Intermediate Hamiltonians for the Hellmann pseudopotential

In the continuum in three dimensions, H = −½∇² + V(r) in atomic units, with V(r) = −1/r + 5e^(−0.1r)/r. Bound the lowest level E with ℓ = 0 and with ℓ = 1, by splitting off a solvable Coulomb Hamiltonian H₀ and projecting the rest on N functions. Errors, in brackets, are relative to the binding energy.

Bounds are rounded outwards (lower ones down, upper ones up), and the Sturmians' κ and Z in the safe direction. Errors come from the printed numbers.

Write H = H₀ + W with W > 0. By Cauchy–Schwarz, W ≥ Σ|i⟩(B⁻¹)ᵢⱼ⟨j| for any N functions, where Bᵢⱼ = ⟨i|1/W|j⟩. Bazley takes H₀'s lowest eigenstates, so the levels are bounded below by those of an N×N matrix, but capped at the first level of H₀ that is left out. Ritz's upper bound uses ⟨i|W|j⟩ in place of B⁻¹. Integrals and eigenvalues are enclosed in interval arithmetic, and errors are measured from the middle of a validated node count's interval. The tables give that matrix's lowest eigenvalue, the cap, and the resulting bounds.

For ℓ = 0, −0.020831515 < E < −0.020831514, and the next level is between −0.0148220 and −0.0148219. The base potential −1.05/r leaves W = 0.05/r + 5e^(−0.1r)/r. H₀'s levels begin −0.55125, −441/3200 and −49/800, and its first two reduced radial functions are r e^(−21r/20) and (1 − 21r/40)r e^(−21r/40). In the first, ⟨1/W⟩ ≈ 0.343076, whose inverse 2.91481 replaces ⟨W⟩ = 117033/24200 ≈ 4.83607. For N = 2, with normalized functions, B ≈ [[0.343076, −0.173016], [−0.173016, 2.24337]] and B⁻¹ ≈ [[3.03276, 0.233896], [0.233896, 0.463797]].
N | matrix's lowest | cap | lower | Ritz | lower, next level
1 | 2.364 | −441/3200 | −0.138 (562%) | 4.29 (20700%) | −0.138 (831%)
2 | 0.3009 | −49/800 | −0.0613 (194%) | 0.486 (2430%) | −0.0613 (314%)
3 | 0.02193 | −441/12800 | −0.0345 (66%) | 0.0672 (423%) | −0.0345 (133%)
4 | −0.019835 | −0.02205 | −0.0221 (6.1%) | −0.0105 (50%) | −0.0221 (49%)
6 | −0.0208615 | −9/800 | −0.020862 (0.15%) | −0.020806 (0.12%) | −0.014838 (0.11%)
The cap sets the lower bound on E at N = 1, 2, 3 and 4.

The deeper base −1.4/r, tuned for N = 6, has the levels −0.98, −0.245 and −49/450. In its lowest state, ⟨1/W⟩ ≈ 0.226754, whose inverse 4.41007 replaces ⟨W⟩ = 148974/21025 ≈ 7.08556. For N = 2, with normalized functions, B ≈ [[0.2267537, −0.1042893], [−0.1042893, 1.261699]] and B⁻¹ ≈ [[4.58435, 0.378933], [0.378933, 0.823904]].
N | matrix's lowest | cap | lower | Ritz | lower, next level
1 | 3.430 | −0.245 | −0.245 (1080%) | 6.11 (29400%) | −0.245 (1550%)
2 | 0.5322 | −49/450 | −0.1089 (423%) | 0.772 (3810%) | −0.1089 (635%)
3 | 0.0908 | −49/800 | −0.0613 (194%) | 0.153 (834%) | −0.0613 (314%)
4 | −0.00317 | −0.0392 | −0.0392 (88%) | 0.0133 (164%) | −0.0392 (164%)
6 | −0.020831821 | −0.02 | −0.02083183 (0.0015%) | −0.0208289 (0.013%) | −0.0200 (35%)
The cap sets the lower bound on E at N = 1, 2, 3 and 4.

Bound Coulomb states are not complete, but the Sturmians Sₙ, which are r e^(−κr) times Laguerre polynomials orthonormal in the weight 1/r, are. With a base −Z/r, they make H₀ + ½κ² diagonal, with entries κ(n + 1) − Z for n = 0, 1, …. Projecting W on Sₙ/r then proves E ≥ −½κ² if that diagonal plus B⁻¹ is positive, and no omitted entry is negative. Any Z ≥ 1 keeps W positive, and Z is taken about as large as the omitted entries allow. The Ritz column uses its own κ, at which −½κ² is its result. For N = 1, κ = 0.525 and Z = 1.05 give the entries −0.525 and 0, and B⁻¹ ≈ 4.14408 lifts the first to 3.6. For N = 2, κ = 0.35 and Z = 1.05 give the entries −0.7, −0.35 and 0. Then B ≈ [[0.2683624, −0.06200890], [−0.06200890, 0.3769578]], and the sum [[3.17354, 0.637190], [0.637190, 2.40763]] has determinant 7.2.
N | κ | Z | lower | Sturmian Ritz | time
1 | 0.525 | 1.05 | −0.138 (562%) | none found | 70 ms
2 | 0.35 | 1.05 | −0.0613 (194%) | −0.0057 (73%) | 0.2 s
3 | 0.263 | 1.05 | −0.0346 (66%) | −0.0128 (39%) | 0.4 s
4 | 0.21 | 1.05 | −0.0221 (6.1%) | −0.0180 (14%) | 0.5 s
6 | 0.2041187 | 1.42 | −0.02083223 (0.0034%) | −0.0208253 (0.030%) | 1 s
From below, these Sturmians don't beat the best result with six bound states.

For ℓ = 1, −0.019936132 < E < −0.019936131, and the next level is between −0.0142168 and −0.0142167. With the base −1.05/r, H₀'s levels begin −441/3200, −49/800 and −441/12800, and its first two reduced radial functions are r²e^(−21r/40) and (1 − 7r/40)r²e^(−7r/20). In the first, ⟨1/W⟩ ≈ 1.70308, whose inverse 0.587171 replaces ⟨W⟩ ≈ 0.925273. For N = 2, with normalized functions, B ≈ [[1.703081, −1.195809], [−1.195809, 9.786041]] and B⁻¹ ≈ [[0.642278, 0.0784834], [0.0784834, 0.111777]].
N | matrix's lowest | cap | lower | Ritz | lower, next level
1 | 0.4494 | −49/800 | −0.0613 (207%) | 0.788 (4050%) | −0.0613 (331%)
2 | 0.03734 | −441/12800 | −0.0345 (73%) | 0.099 (597%) | −0.0345 (143%)
3 | −0.01771 | −0.02205 | −0.0221 (11%) | −0.0055 (72%) | −0.0221 (55%)
4 | −0.020116 | −49/3200 | −0.02012 (0.92%) | −0.01970 (1.2%) | −0.0154 (8.3%)
6 | −0.0199961 | −441/51200 | −0.019997 (0.31%) | −0.019897 (0.20%) | −0.014316 (0.70%)
The cap sets the lower bound on E at N = 1, 2 and 3.

The deeper base −1.4/r, tuned for N = 6, has the levels −0.245, −49/450 and −49/800. In its lowest state, ⟨1/W⟩ ≈ 0.987184, whose inverse 1.01298 replaces ⟨W⟩ = 148631/101250 ≈ 1.46796. For N = 2, with normalized functions, B ≈ [[0.987184, −0.560389], [−0.560389, 4.18401]] and B⁻¹ ≈ [[1.09634, 0.146839], [0.146839, 0.258672]].
N | matrix's lowest | cap | lower | Ritz | lower, next level
1 | 0.7680 | −49/450 | −0.1089 (446%) | 1.23 (6270%) | −0.1089 (666%)
2 | 0.1203 | −49/800 | −0.0613 (207%) | 0.204 (1120%) | −0.0613 (331%)
3 | 0.00248 | −0.0392 | −0.0392 (97%) | 0.0231 (216%) | −0.0392 (176%)
4 | −0.01825 | −49/1800 | −0.0273 (37%) | −0.0148 (26%) | −0.0273 (92%)
6 | −0.019936841 | −49/3200 | −0.01993685 (0.0036%) | −0.0199342 (0.0097%) | −0.0154 (8.3%)
The cap sets the lower bound on E at N = 1, 2, 3 and 4.

With Sturmians, the entries are κ(n + 2) − Z. For N = 1, κ = 0.35 and Z = 1.05 give the entries −0.35 and 0, and B⁻¹ ≈ 2.75464 lifts the first to 2.4. For N = 2, κ = 0.263 and Z = 1.05 give the entries −0.524, −0.261 and 0.002. Then B ≈ [[0.4518599, −0.2029504], [−0.2029504, 0.7612688]], and the sum [[1.99011, 0.670250], [0.670250, 1.23128]] has determinant 2.0.
N | κ | Z | lower | Sturmian Ritz | time
1 | 0.35 | 1.05 | −0.0613 (207%) | −0.0037 (81%) | 90 ms
2 | 0.263 | 1.05 | −0.0346 (74%) | −0.0109 (45%) | 0.3 s
3 | 0.21 | 1.05 | −0.0221 (11%) | −0.0167 (16%) | 0.4 s
4 | 0.199731 | 1.19 | −0.019947 (0.055%) | −0.01950 (2.2%) | 0.5 s
6 | 0.1996815 | 1.59 | −0.01993636 (0.0011%) | −0.0199314 (0.024%) | 0.9 s
From below, six Sturmians beat the best result with six bound states.